Ground-state bootstrap of coupled anharmonic modes

On the whole of ℝ⁴, with ħ = 1, H = 0.125p_x² + 0.5p_y² + 0.5p_z² + 0.5p_w² + V and
  V = −2x² + x⁴ + 0.5y² + 0.25y⁴ + 0.25z⁴ + 0.5w⁴ + 0.1xyzw + 2zw − 0.1z³w.
Bound the ground energy E₀ on both sides.

Bounds, including derived ones, are rounded outwards (lower ones down, upper ones up). Widths and growth factors come from the printed numbers.

The ground state is invariant under (z, w) → (−z, −w) and (x, y) → (−x, −y). The partial derivatives of V are
  V_x = 4x³ + 0.1yzw − 4x
  V_y = 0.1xzw + y³ + y
  V_z = 0.1xyw + z³ − 0.3z²w + 2w
  V_w = 0.1xyz − 0.1z³ + 2w³ + 2z
Stationarity, ⟨[H, O]⟩ = 0, gives
  O = xp_x: ⟨p_x²⟩ = 16⟨x⁴⟩ + 0.4⟨xyzw⟩ − 16⟨x²⟩
  O = yp_y: ⟨p_y²⟩ = 0.1⟨xyzw⟩ + ⟨y⁴⟩ + ⟨y²⟩
  O = zp_z: ⟨p_z²⟩ = 0.1⟨xyzw⟩ + ⟨z⁴⟩ − 0.3⟨z³w⟩ + 2⟨zw⟩
  O = wp_w: ⟨p_w²⟩ = 0.1⟨xyzw⟩ − 0.1⟨z³w⟩ + 2⟨w⁴⟩ + 2⟨zw⟩
  O = 4xp_y − yp_x: −4⟨x³y⟩ + 0.4⟨x²zw⟩ + 4⟨xy³⟩ − 0.1⟨y²zw⟩ + 8⟨xy⟩ = 0
  O = zp_w − wp_z: 0.1⟨xyz²⟩ − 0.1⟨xyw²⟩ − 0.1⟨z⁴⟩ − ⟨z³w⟩ + 0.3⟨z²w²⟩ + 2⟨zw³⟩ + 2⟨z²⟩ − 2⟨w²⟩ = 0
So E₀ = ⟨ε⟩, with ε = 3x⁴ + 0.3xyzw + 0.75y⁴ + 0.75z⁴ − 0.3z³w + 1.5w⁴ − 4x² + y² + 4zw.

Every state has ⟨O†O⟩ ≥ 0, and the ground state also has ⟨O†[H, O]⟩ ≥ 0, as O cannot lower its energy. For O = ∂_x + W, with a polynomial W, these are ⟨P⟩ ≥ 0 and ⟨N⟩ ≥ 0, where
  P = 4xV_x + W² − W_x, N = ½V_xx − 2WV_x + 0.125W_x² + 0.5W_y² + 0.5W_z² + 0.5W_w², and likewise in the other variables, with their own ⟨p²⟩ from above as the first term of P.

From below:
  O = ∂_x + 0.5x − 0.1y: P₁ = 16x⁴ + 0.4xyzw − 15.75x² − 0.1xy + 0.01y² − 0.5
  O = ∂_y − 0.1x + 1.2y: P₂ = 0.1xyzw + y⁴ + 0.01x² − 0.24xy + 2.44y² − 1.2
  O = ∂_z + 0.9z + 0.8w: P₃ = 0.1xyzw + z⁴ − 0.3z³w + 0.81z² + 3.44zw + 0.64w² − 0.9
  O = ∂_w + 0.8z + 1.2w: P₄ = 0.1xyzw − 0.1z³w + 2w⁴ + 0.64z² + 3.92zw + 1.44w² − 1.2
  ε − 0.125P₁ − 0.5P₂ − 0.5P₃ − 0.5P₄ = x⁴ + 0.1xyzw + 0.25y⁴ + 0.25z⁴ − 0.1z³w + 0.5w⁴ − 2.03625x² + 0.1325xy − 0.22125y² − 0.725z² + 0.32zw − 1.04w² + 1.7125
This equals −0.74 + vᵀGv, where the positive pivots of G's Gaussian elimination show that it is a sum of squares:
  v = (w², zw, z², y², xy, x², 1), G = [0.5, 0, −0.04, 0, 0, 0, −0.52; 0, 0.08, −0.05, 0, 0.05, 0, 0.16; −0.04, −0.05, 0.25, 0, 0, 0, −0.3625; 0, 0, 0, 0.25, 0, −0.02, −0.110625; 0, 0.05, 0, 0, 0.04, 0, 0.06625; 0, 0, 0, −0.02, 0, 1, −1.018125; −0.52, 0.16, −0.3625, −0.110625, 0.06625, −1.018125, 2.4525], pivots ≈ 0.50, 0.080, 0.22, 0.25, 0.0042, 1.0, 0.032
Hence E₀ ≥ −0.74.

From above:
  O = ∂_x + 2.3x: N₅ = −18.4x⁴ − 0.46xyzw + 24.4x² − 1.33875
  O = ∂_y + 1.6y: N₆ = −0.32xyzw − 3.2y⁴ − 1.7y² + 1.78
  O = ∂_z + 1.8z + 0.4w: N₇ = −0.36xyzw − 0.08xyw² − 3.6z⁴ + 0.28z³w + 0.24z²w² + 1.5z² − 7.5zw − 1.6w² + 1.7
  O = ∂_w + 0.4z + 2.2w: N₈ = −0.08xyz² − 0.44xyzw + 0.08z⁴ + 0.44z³w − 1.6zw³ − 8.8w⁴ − 1.6z² − 8.8zw + 3w² + 2.5
  −ε − 0.164N₅ − 0.352N₆ − 0.262N₇ − 0.222N₈ = 0.0176x⁴ + 0.01776xyz² + 0.08008xyzw + 0.02096xyw² + 0.3764y⁴ + 0.17544z⁴ + 0.12896z³w − 0.06288z²w² + 0.3552zw³ + 0.4536w⁴ − 0.0016x² − 0.4016y² − 0.0378z² − 0.0814zw − 0.2468w² − 1.407405
This equals −1.72 + Σ vᵀGv:
  v = (w², zw, z², y², x², 1), G = [0.4536, 0.1776, −0.12, −0.0495, −0.019, −0.1234; 0.1776, 0.17712, 0.06448, −0.074, −0.024, −0.0407; −0.12, 0.06448, 0.17544, −0.0385, −0.014, −0.0189; −0.0495, −0.074, −0.0385, 0.3764, 0, −0.2008; −0.019, −0.024, −0.014, 0, 0.0176, −0.0008; −0.1234, −0.0407, −0.0189, −0.2008, −0.0008, 0.312595], pivots ≈ 0.45, 0.11, 0.028, 0.34, 0.014, 0.021
  v = (yw, yz, xw, xz), G = [0.099, 0.074, 0.01048, 0.02; 0.074, 0.077, 0.02004, 0.00888; 0.01048, 0.02004, 0.038, 0.024; 0.02, 0.00888, 0.024, 0.028], pivots ≈ 0.099, 0.022, 0.030, 9.4×10⁻⁴
Hence E₀ ≤ 1.72.

Give weight 1 to x, y, z and w and weight 2 to each momentum. Both conditions, for all O up to a total weight, and stationarity, for products of two such O, form a semidefinite program in the moments. Its least and greatest ⟨H⟩ bound E₀, and its duals are checked exactly. The width between the bounds is relative to the zero-point energy, E₀ − min V ≈ 3.06.

constraints | free moments | lower | upper | width | seconds
⟨V⟩ with position moments only | 25 | −2.2216 | none | — | 0.04
weight 2, without ⟨O†[H, O]⟩ ≥ 0 | 23 | −0.64 | none | — | 0.05
weight 2 (19 operators) | 23 | −0.64 | 1.58 | 0.73 | 0.07
weight 3 (55 operators) | 79 | 0.750 | 1.22 | 0.15 | 0.6
weight 4 (140 operators) | 209 | 0.8343 | 0.97 | 0.044 | 15

Trial states give E₀ ≤ 1.06 (Hartree product) and E₀ ≤ 0.8368 (26 oscillator states a variable). The bootstrap's upper bound passes the first at weight 4.

With constraints left out at weight 3, each bound's distance from the opposite end of the best interval, [0.8343, 0.8368], grows by the factor in brackets:

restriction | lower | upper
no O above weight 2 mixes variables | 0.51 (×3.8) | 1.23 (×1.0)
⟨O†[H, O]⟩ ≥ 0 only to weight 2, stationarity kept | −0.64 (×17) | 1.58 (×1.9)
⟨O†O⟩ only to weight 2 | −0.64 (×17) | 1.58 (×1.9)
no O of weight 3 acts on z | 0.28 (×6.4) | 1.23 (×1.0)
no O of weight 3 acts on w | 0.25 (×6.8) | 1.24 (×1.1)

The same constraints bound other means. The further columns are uncertified.

mean of | certified at weight 3 | a loose optimum at weight 2, without ⟨O†[H, O]⟩ ≥ 0 | Hartree product state
x² | [0.37, 0.86] | 1.023 | 0.69
y² | [0.3493, 0.3589] | 0.43 | 0.35
z² | [0.57, 1.03] | 1.44 | 0.85
w² | [0.45, 0.77] | 1.12 | 0.64
xy | [−0.004, 0.036] | 0.083 | 0 within 10⁻⁴
zw | [−0.66, −0.25] | −1.01 | −0.43
y²w² | [0.15, 0.30] | 0.48 | 0.23
x⁴ | [0.41, 1.02] | 1.047 | 0.78
p_x² | [0.6, 2.5] | 0.25 | 1.41

The loose optimum has ⟨x⁴⟩/⟨x²⟩² = 1.00, as if |x| took a single value, while the true ratio is in [0.5, 7.5]. The variance of x is at least 0.37, so the dipole sum rule makes its polarizability at least 16 × 0.37² ≥ 2.190. The harmonic approximation min V + ½Σω, with min V ≈ −2.222 and ω ≈ 1.02, 1.42, 1.98, 2.73, gives 1.353, which is provably too high.